Temple and Schur bounds for Mn₅ as a trigonal bipyramid without equatorial bonds

All 5 sites are Mn²⁺ (s = 5/2). H = Σ J Sᵢ·Sⱼ over 6 bonds (model values, cm⁻¹):
J = 5 on 1–4, 2–4
J = 4 on 1–5, 2–5, 3–4, 3–5
Bound E(S), the lowest energy of total spin S, and find the ground state's spin.

Bounds are rounded outwards (lower ones down, upper ones up), and the squared elements w and the terms of Schur's sum are rounded up. Errors and differences come from the printed numbers.

With S(…) summing spins, H is H₀ = 4 S(1,2,3)·S(4,5) plus V = S₁·S₄ + S₂·S₄. If S(1,3), S(1,2,3) and S(4,5) have spins a, b and c, H₀ has Kambe's levels ε = −2 b(b+1) − 2 c(c+1) + 2 S(S+1). Piece by piece,
  S₄·S(1,2) ≥ −(5/2)×(5 + 1) = −15
So V ≥ −15.

By Weyl, a sector's nth level is at least its nth ε − 15; ρ is this bound for n = 2. Its first Kambe state has ⟨H⟩ = η ≥ E, where each bond of V adds J × projection factors × the dot product of the groups it joins. V's squared elements w to other states follow from 6j symbols, and only nonzero ones are listed. Temple gives E ≥ η − Σw/(ρ − η) if η < ρ. The Schur complement gives E ≥ L if L < ρ and Σ w/(ε − 15 − L) ≤ η − L.

S = 5/2, 111 multiplets: (a, b, c) = (5, 15/2, 5) at ε = −170, (4, 13/2, 5) at −140, (5, 13/2, 5) at −140, (4, 13/2, 4) at −120, …
  η = −170 + 1×(1/3)×(1/2)×(−85/2) + 1×(1/3)×(1/2)×(−85/2) = −1105/6, between −184.16667 and −184.16666, and ρ = −155.
  To (4, 13/2, 5) at −140: w < 0.5953
  To (5, 13/2, 5) at −140: w = (1 − 2×1)²×25/126 < 0.1985
  To (4, 13/2, 4) at −120: w < 1.786
  To (5, 13/2, 4) at −120: w = (1 − 2×1)²×25/42 < 0.5953
  Temple: E ≥ −184.16667 − 3.1751/29.16666 ≥ −184.2756.
  Schur: L = −184.2422 works, as 0.5953/29.2422 + 0.1985/29.2422 + 1.786/49.2422 + 0.5953/49.2422 ≤ 0.02036 + 0.00679 + 0.03627 + 0.01209 = 0.07551 ≤ 0.07553.

S = 7/2, 120 multiplets: (a, b, c) = (5, 15/2, 5) at ε = −156, (5, 15/2, 4) at −136, (4, 13/2, 5) at −126, (5, 13/2, 5) at −126, …
  η = −156 + 1×(1/3)×(1/2)×(−39) + 1×(1/3)×(1/2)×(−39) = −169, and ρ = −151.
  To (5, 15/2, 4) at −136: w = (1 + 1)²×119/144 < 3.3056
  To (4, 13/2, 5) at −126: w < 1.3661
  To (5, 13/2, 5) at −126: w = (1 − 2×1)²×51/112 < 0.45536
  To (4, 13/2, 4) at −106: w < 1.6191
  To (5, 13/2, 4) at −106: w = (1 − 2×1)²×34/63 < 0.53969
  Temple: E ≥ −169 − 7.28585/18 ≥ −169.4048.
  Schur: L = −169.2899 works, as 3.3056/18.2899 + 1.3661/28.2899 + 0.45536/28.2899 + 1.6191/48.2899 + 0.53969/48.2899 ≤ 0.180734 + 0.04829 + 0.016097 + 0.033529 + 0.011177 = 0.289827 ≤ 0.2899.

Diagonalization certifies −184.234006 ≤ E(5/2) ≤ −184.234005. Errors from that upper end, relative to η − E ≈ −184.16666 + 184.234005 = 0.067345, with Schur and Ritz keeping the lowest Kambe states exactly:
  Weyl: ≥ −185 (1137%)
  Temple: ≥ −184.2756 (62%)
  1 state: ≥ −184.2422 (12%), ≤ −184.16666 (100%)
  3 states: ≥ −184.2376 (5.3%), ≤ −184.1917 (63%)
  5 states: ≥ −184.234026 (0.031%), ≤ −184.23383 (0.26%)
  11 states: ≥ −184.234011 (<0.01%), ≤ −184.233947 (0.086%)
Second-order perturbation theory, −184.16666 − 0.5953/30 − 0.1985/30 − 1.786/50 − 0.5953/50 ≈ −184.2407, is too low by 9.9% of η − E.

For other spins Weyl gives E(3/2) ≥ −165 from (4, 13/2, 5), E(9/2) ≥ −153 from (5, 15/2, 5), E(1/2) ≥ −145 from (3, 11/2, 5), and no less for the rest. So S = 5/2 is lowest, by between −169.2899 + 184.234005 = 14.944105 and −169 + 184.234006 = 15.234006 cm⁻¹.